Building Bazley's bound for ¹Σ⁺, ³Σ⁺ and ³Π in two electrons on charges 5/2 and 3/2 at R = 2.5 bohr

Two electrons move in the continuum around fixed point charges: X(1) and X(2) are a distance R apart, where R = 2.5. In atomic units Ĥ = h₁ + h₂ + 1/r₁₂, with h = −∇²/2 − (5/2)/r_X(1) − (3/2)/r_X(2). Energies omit the Coulomb energy among the centres, (15/4)/2.5 = 1.5. The point group is C∞v, of whose rotations about the z axis only multiples of 45° are used to sort the states. In each of the sectors ¹Σ⁺ (totally symmetric), ³Σ⁺ and ³Π (transforming like x), the levels are E₀ ≤ E₁ ≤ …, with each multiplet counted once. Which configurations carry the lower bound on E₀?

Bounds are rounded outwards (lower ones down, upper ones up). Gaps and percentages come from the printed numbers.

The states of h below −0.395 are counted by the eigenvalues above 1 of its Birman–Schwinger kernel. Expanding that in 1300 Sturmians, with a bound on the rest, shows that eigenvalue number 30 is at most 0.98, so there are only 29: 9×σ + 6×π + 3×δ + φ. Gaussian orbitals |i⟩ approximate those, and 3×σ + 2×π more, marked °, allow for correlation. Bounds on their residuals prove h ≥ Σ eᵢ|i⟩⟨i| − 0.395(1 − P), where P projects on all 36. These are the main ones used below, with their radius about the centre of charge, their mean inverse distance from each kind of centre (which shows where they sit) and their e:

orbital | √⟨r²⟩ | ⟨1/r_X(1)⟩ | ⟨1/r_X(2)⟩ | e
1σ | 1.14 | 2.49 | 0.41 | −3.732
2σ | 1.73 | 0.48 | 1.47 | −2.149
1π | 2.06 | 0.64 | 0.42 | −1.345
3σ | 2.00 | 0.68 | 0.71 | −1.220
4σ | 2.7 | 0.66 | 0.29 | −1.190
2π | 2.9 | 0.41 | 0.47 | −0.905
5σ | 3.6 | 0.31 | 0.47 | −0.872
3π | 4.4 | 0.32 | 0.25 | −0.680
7σ | 5.2 | 0.32 | 0.19 | −0.609
4π | 4.5 | 0.27 | 0.28 | −0.528
9σ | 6.4 | 0.20 | 0.25 | −0.486
6π | 7.5 | 0.20 | 0.16 | −0.409
10σ° | 3.1 | 0.70 | 1.10 | −0.295
11σ° | 2.7 | 2.00 | 0.43 | −0.230
12σ° | 2.0 | 1.41 | 0.88 | −0.076
8π° | 3.3 | 1.00 | 0.41 | 0.010

Without repulsion a configuration has its bare energy, the sum of its e. A state with an electron outside P is only known to lie above −3.732 − 0.395 = −4.127, a ceiling on every bound from these orbitals. Bazley's projection restores part of the repulsion: by Cauchy–Schwarz, 1/r₁₂ is at least the operator that is (Q r₁₂ Q)⁻¹ on a set Q of configurations and 0 elsewhere, so that replacement lowers every level. A bound is set either by an eigenvalue of the matrix inside Q or by something left outside. Q starts from the lowest configuration. Each later step adds the lowest one outside if that holds the bound down, and otherwise the one that gains most at that step. The first few give a certificate: with their bare energies D on a diagonal and a rounded matrix M ≥ Q r₁₂ Q, completing squares in D + M⁻¹ − x leaves as many negative ones as there are eigenvalues below x. That is done with the exact M⁻¹ and shown rounded, without terms under 0.0005, and rounding M and x can leave it a little below the table's row for the same configurations. The conclusions use each table's last row, and not these short certificates.

¹Σ⁺ has 12·13/2 (σ⊗σ) + 8·9/2 (π⊗π) + 3·4/2 (δ⊗δ) + 1·2/2 (φ⊗φ) = 121 configurations. From above, 256 correlated Gaussians give −6.0663, which leaves 1.3977 to recover from bare (1σ)².

added to Q | its bare energy | bound set by | E₀ ≥ | recovered
(1σ)² | −3.732 − 3.732 = −7.464 | Q's matrix | −6.328 | 81.3%
1σ 4σ | −3.732 − 1.190 = −4.922 | Q's matrix | −6.309 | 82.6%
1σ 11σ° | −3.732 − 0.230 = −3.962 | Q's matrix | −6.284 | 84.4%
1σ 7σ | −3.732 − 0.609 = −4.341 | Q's matrix | −6.271 | 85.4%
1σ 12σ° | −3.732 − 0.076 = −3.808 | Q's matrix | −6.263 | 85.9%
1σ 3σ | −3.732 − 1.220 = −4.952 | Q's matrix | −6.253 | 86.6%
1σ 2σ | −3.732 − 2.149 = −5.881 | Q's matrix | −6.246 | 87.1%
all 121 |  | Q's matrix | −6.176 | 92.2%

For the first three, with x = −6.286:

rows of M | rows of M⁻¹, to four decimals | diagonal of D + M⁻¹ − x
0.881  −0.206  −0.172 | 1.1949  0.1382  0.1409 | 0.0169
−0.206  2.184  −0.395 | 0.1382  0.4923  0.1182 | 1.8563
−0.172  −0.395  1.846 | 0.1409  0.1182  0.5801 | 2.9041

The quadratic form is about 2.904(v₃ + 0.049v₁ + 0.041v₂)² + 1.851(v₂ + 0.072v₁)² + 0.0006v₁². Outside Q nothing is below 1σ 2σ at −5.881, so E₀ ≥ −6.286, against the table's −6.284.

³Σ⁺ has 12·11/2 (σ⊗σ) + 8·7/2 (π⊗π) + 3·2/2 (δ⊗δ) = 97 configurations. From above, 256 correlated Gaussians give −5.4473, which leaves 0.4337 to recover from bare 1σ 2σ.

added to Q | its bare energy | bound set by | E₀ ≥ | recovered
1σ 2σ | −3.732 − 2.149 = −5.881 | Q's matrix | −5.479 | 92.7%
1σ 3σ | −3.732 − 1.220 = −4.952 | Q's matrix | −5.473 | 94.1%
1σ 5σ | −3.732 − 0.872 = −4.604 | Q's matrix | −5.470 | 94.8%
2σ 3σ | −2.149 − 1.220 = −3.369 | Q's matrix | −5.468 | 95.2%
2σ 4σ | −2.149 − 1.190 = −3.339 | Q's matrix | −5.466 | 95.7%
2σ 10σ° | −2.149 − 0.295 = −2.444 | Q's matrix | −5.465 | 95.9%
1σ 9σ | −3.732 − 0.486 = −4.218 | Q's matrix | −5.464 | 96.1%
all 97 |  | Q's matrix | −5.457 | 97.8%

For the first three, with x = −5.472:

rows of M | rows of M⁻¹, to four decimals | diagonal of D + M⁻¹ − x
2.50  −0.41  −0.32 | 0.4160  0.0736  0.0309 | 0.0070
−0.41  2.26  0.14 | 0.0736  0.4565  −0.0102 | 0.9765
−0.32  0.14  3.97 | 0.0309  −0.0102  0.2547 | 1.1227

The quadratic form is about 1.123(v₃ + 0.028v₁ − 0.009v₂)² + 0.976(v₂ + 0.076v₁)² + 0.0006v₁². Outside Q nothing is below 1σ 4σ at −4.922, so E₀ ≥ −5.472, against the table's −5.470.

³Π has 12·8 (σ⊗π) + 8·3 (π⊗δ) + 3·1 (δ⊗φ) = 123 configurations. From above, 256 correlated Gaussians give −4.5596, which leaves 0.5174 to recover from bare 1σ 1π.

added to Q | its bare energy | bound set by | E₀ ≥ | recovered
1σ 1π | −3.732 − 1.345 = −5.077 | 1σ 2π | −4.637 | 85.0%
1σ 2π | −3.732 − 0.905 = −4.637 | Q's matrix | −4.597 | 92.8%
1σ 3π | −3.732 − 0.680 = −4.412 | Q's matrix | −4.591 | 93.9%
1σ 8π° | −3.732 + 0.010 = −3.722 | Q's matrix | −4.588 | 94.5%
1σ 6π | −3.732 − 0.409 = −4.141 | Q's matrix | −4.585 | 95.1%
1π 4σ | −1.345 − 1.190 = −2.535 | Q's matrix | −4.582 | 95.7%
3σ 2π | −1.220 − 0.905 = −2.125 | Q's matrix | −4.581 | 95.9%
all 123 |  | Q's matrix | −4.571 | 97.8%

For the first three, with x = −4.593:

rows of M | rows of M⁻¹, to four decimals | diagonal of D + M⁻¹ − x
2.08  −0.41  −0.50 | 0.5075  0.0635  0.0589 | 0.0235
−0.41  3.08  0.21 | 0.0635  0.3338  −0.0094 | 0.2898
−0.50  0.21  4.08 | 0.0589  −0.0094  0.2528 | 0.4338

The quadratic form is about 0.434(v₃ + 0.136v₁ − 0.022v₂)² + 0.290(v₂ + 0.224v₁)² + 0.0009v₁². Outside Q nothing is below 1σ 4π at −4.260, so E₀ ≥ −4.593, against the table's −4.591.

Taking out of the full Q every configuration with an orbital of one symmetry lowers the bounds by:

orbitals | ¹Σ⁺ | ³Σ⁺ | ³Π
σ | 1.288 (to bare (1σ)²) | 0.424 (to bare 1σ 2σ) | 0.506 (to bare 1σ 1π)
π | 0.028 | 0.001 | 0.506 (to bare 1σ 1π)
δ | under 0.001 | under 0.001 | 0.002
φ | under 0.001 | unused | under 0.001

The full bounds took 21 s. In the vector that attains each (uncertified), the slack comes from the projected repulsion and from replacing h by e. Those two parts reach from the unrounded bound up to that vector's own true energy, and so need not add up to the gap to the Gaussians' upper bound. That gap is also given relative to the ionization energy (the ion's ground energy, from a separate trial function, less this level's upper bound: −3.729 + 6.066 = 2.337 for ¹Σ⁺, −3.729 + 5.447 = 1.718 for ³Σ⁺, −3.729 + 4.559 = 0.830 for ³Π).

sector | leading weights | true − projected repulsion | ⟨h₁ + h₂⟩ − bare | gap
¹Σ⁺ | (1σ)² 0.959, 1σ 2σ 0.017, 1σ 4σ 0.0089 | 1.2977 − 1.1895 = 0.1082 | 0.0202 | 0.1097 (4.7%)
³Σ⁺ | 1σ 2σ 0.990, 1σ 3σ 0.0073, 1σ 5σ 0.0011 | 0.4188 − 0.4134 = 0.0054 | 0.0049 | 0.0097 (0.56%)
³Π | 1σ 1π 0.897, 1σ 2π 0.065, 1σ 3π 0.031 | 0.4568 − 0.4494 = 0.0074 | 0.0064 | 0.0114 (1.4%)